Closed-form bounds for a benzenoid C₃₄H₂₀ hydrocarbon of eight rings in the Hubbard model

The molecule is C₃₄H₂₀, with the SMILES c1ccc2cc3c(ccc4c3ccc3ccc5c6cc7ccccc7cc6ccc5c34)cc2c1. Its 34 carbons, numbered in that order, have one π orbital each, and the 41 bonds are 1–2–…–31, 32–33–34, 1–34, 4–33, 6–11, 7–32, 10–31, 14–31, 17–30, 18–27 and 20–25. The Hamiltonian is H = −t Σ hᵢⱼ + U Σ nᵢ↑nᵢ↓, where hᵢⱼ = Σσ (c†ᵢσ cⱼσ + h.c.) hops along a bond. Here t = 1 and U = 2.4, so energies are in units of t.

We bracket E₀, the lowest energy of this finite lattice model with 34 π electrons, from the bond graph and its spectrum. Working figures are rounded, while bounds come from interval arithmetic.

Bounds are rounded outwards (lower ones down, upper ones up), and working figures to the nearest. Gaps and percentages come from the printed bounds.

The graph is bipartite, with the 17 atoms 1, 3, 5, 7, 9, 11, 13, 15, 17, 19, 21, 23, 25, 27, 29, 31 and 33 on one sublattice and 17 on the other, so by Lieb's theorem the ground state has spin 0. Its adjacency matrix A has no zero eigenvalues, and the eigenvalues are ±x, where y = x² solves y¹⁷ − 41y¹⁶ + 758y¹⁵ − … − 1600 = 0. So x = 2.5809, 2.4462, 2.2861, 2.0701, 1.8595, 1.5799, 1.5503, 1.4142 (twice), 1.2192, 1.1926, 1.0668, 1, 0.7815, 0.6765, 0.4830 and 0.3710. Dropping the repulsion gives E₀ ≥ −2Σx ≥ −47.985.

Langer and Mattis's bound splits H − 20.4 by spin, into two copies of Tσ + 0.6Σsᵢ(nᵢσ − ½), where Tσ is one spin's hopping and sᵢ = 2nᵢ,−σ − 1 = ±1 is conserved. With s the diagonal matrix of those signs, each is at least −½tr√(A² + 0.36 − 0.6(As + sA)). Changing sign on one sublattice reverses only the last term, so by concavity it can be dropped:
E₀ ≥ 20.4 − tr√(A² + 0.36) ≈ 20.4 − 2(2.6497 + 2.5187 + 2.3635 + 2.1553 + 1.9539 + 1.6900 + 1.6624 + 2×1.5362 + 1.3588 + 1.3350 + 1.2240 + 1.1662 + 0.9853 + 0.9042 + 0.7703 + 0.7054) = −32.6302, and the certified bound is E₀ ≥ −32.631.

Counting closed walks avoids the eigenvalues. From tr A² = 82, Jensen's inequality gives E₀ ≥ 20.4 − 34√(41/17 + 0.36) ≥ −36.206. The graph has 41 bonds, 62 two-bond paths, 94 three-bond paths, 14 three-armed stars and eight 6-cycles, so tr A⁴ = 2×41 + 4×62 = 330 and tr A⁶ = 2×41 + 12×62 + 6×94 + 12×14 + 12×8 = 1654. The Gauss rule with these moments of y = x² has nodes at the roots of 562y² − 3647y + 3341, 1.104 and 5.385, with weights 23.614 and 10.386. It can only overestimate √(y + 0.36), whose fourth derivative is negative, so E₀ ≥ −33.066, which recovers 88% of the 3.575 that Jensen lost.

For upper bounds, let the two spins fill the negative levels of −A with opposite staggered potentials ±Δ. At Δ = 0.4, with ω = √(x² + Δ²), each eigenvalue ±x contributes −x²/ω to the hopping energy and Δ/ω to the total staggered moment.

x | eigenvalues | ω | x²/ω | Δ/ω
2.5809 | 2 | 2.612 | 2.550 | 0.153
2.4462 | 2 | 2.479 | 2.414 | 0.161
2.2861 | 2 | 2.321 | 2.252 | 0.172
2.0701 | 2 | 2.108 | 2.033 | 0.190
1.8595 | 2 | 1.902 | 1.818 | 0.210
1.5799 | 2 | 1.630 | 1.531 | 0.245
1.5503 | 2 | 1.601 | 1.501 | 0.250
1.4142 | 4 | 1.470 | 1.361 | 0.272
1.2192 | 2 | 1.283 | 1.159 | 0.312
1.1926 | 2 | 1.258 | 1.131 | 0.318
1.0668 | 2 | 1.139 | 0.999 | 0.351
1.0000 | 2 | 1.077 | 0.929 | 0.371
0.7815 | 2 | 0.878 | 0.696 | 0.456
0.6765 | 2 | 0.786 | 0.582 | 0.509
0.4830 | 2 | 0.627 | 0.372 | 0.638
0.3710 | 2 | 0.546 | 0.252 | 0.733

The hopping energy is −45.882, and the moment per atom is m = 0.3302. Each atom's double occupancy is (1 − mᵢ²)/4, and uneven moments only lower the total, so this spin-density wave's repulsion is at most 20.4(1 − m²) ≈ 18.176, and E₀ ≤ −27.705. A self-consistent unrestricted determinant reaches −27.759, with |n↑ − n↓| = 0.45 (26, 32), 0.43 (5, 19), 0.39 (8, 28), 0.37 (3, 9, 13, 15, 21, 24, 29, 34), 0.35 (12, 16), 0.33 (1, 2, 22, 23), 0.28 (31), 0.27 (6, 11, 17, 18), 0.26 (7, 10, 27, 30), 0.25 (4, 20, 25, 33) and 0.24 (14) on the atoms in brackets.

The free determinant Φ can also be mixed with Σ(nᵢ↑ − ½)(nᵢ↓ − ½)Φ. Φ's bond orders pᵢⱼ = (sign A)ᵢⱼ are 0.591 (1–2), 0.733 (1–34), 0.732 (2–3), 0.543 (3–4), 0.588 (4–5), 0.493 (4–33), 0.639 (5–6), 0.496 (6–7), 0.458 (6–11), 0.504 (7–8), 0.622 (7–32), 0.768 (8–9), 0.517 (9–10), 0.570 (10–11), 0.504 (10–31), 0.553 (11–12), 0.739 (12–13), 0.536 (13–14), 0.549 (14–31), 0.541 (24–25) and 0.594 (25–26) up to symmetry. Before rounding, they have Σp⁴ = 5.690 over all pairs and Σp³ = 8.812 over bonds. By Wick's theorem the new state has norm² v = (34 + 2×5.690)/16 = 2.836, and lies (47.984 + 2×8.812)/(4v) = 5.783 above Φ. This two-state mixture has about −27.584 + 2.8915 − √(2.8915² + 5.76v), and gives E₀ ≤ −29.662.

With the two-state mixture, −32.631 ≤ E₀ ≤ −29.662, a gap of 10% of that state's binding energy from separate atoms. The ground state is also a trial state at any other U′, with energy E₀ + (U′ − 2.4)D, where D = Σ⟨nᵢ↑nᵢ↓⟩. Langer and Mattis's bound is −43.984 at U′ = 0.5 and −22.053 at U′ = 5.5, so (−22.053 + 29.662)/3.1 ≤ D ≤ (−29.662 + 43.984)/1.9. The mean double occupancy D/34 therefore lies between 0.072 and 0.222.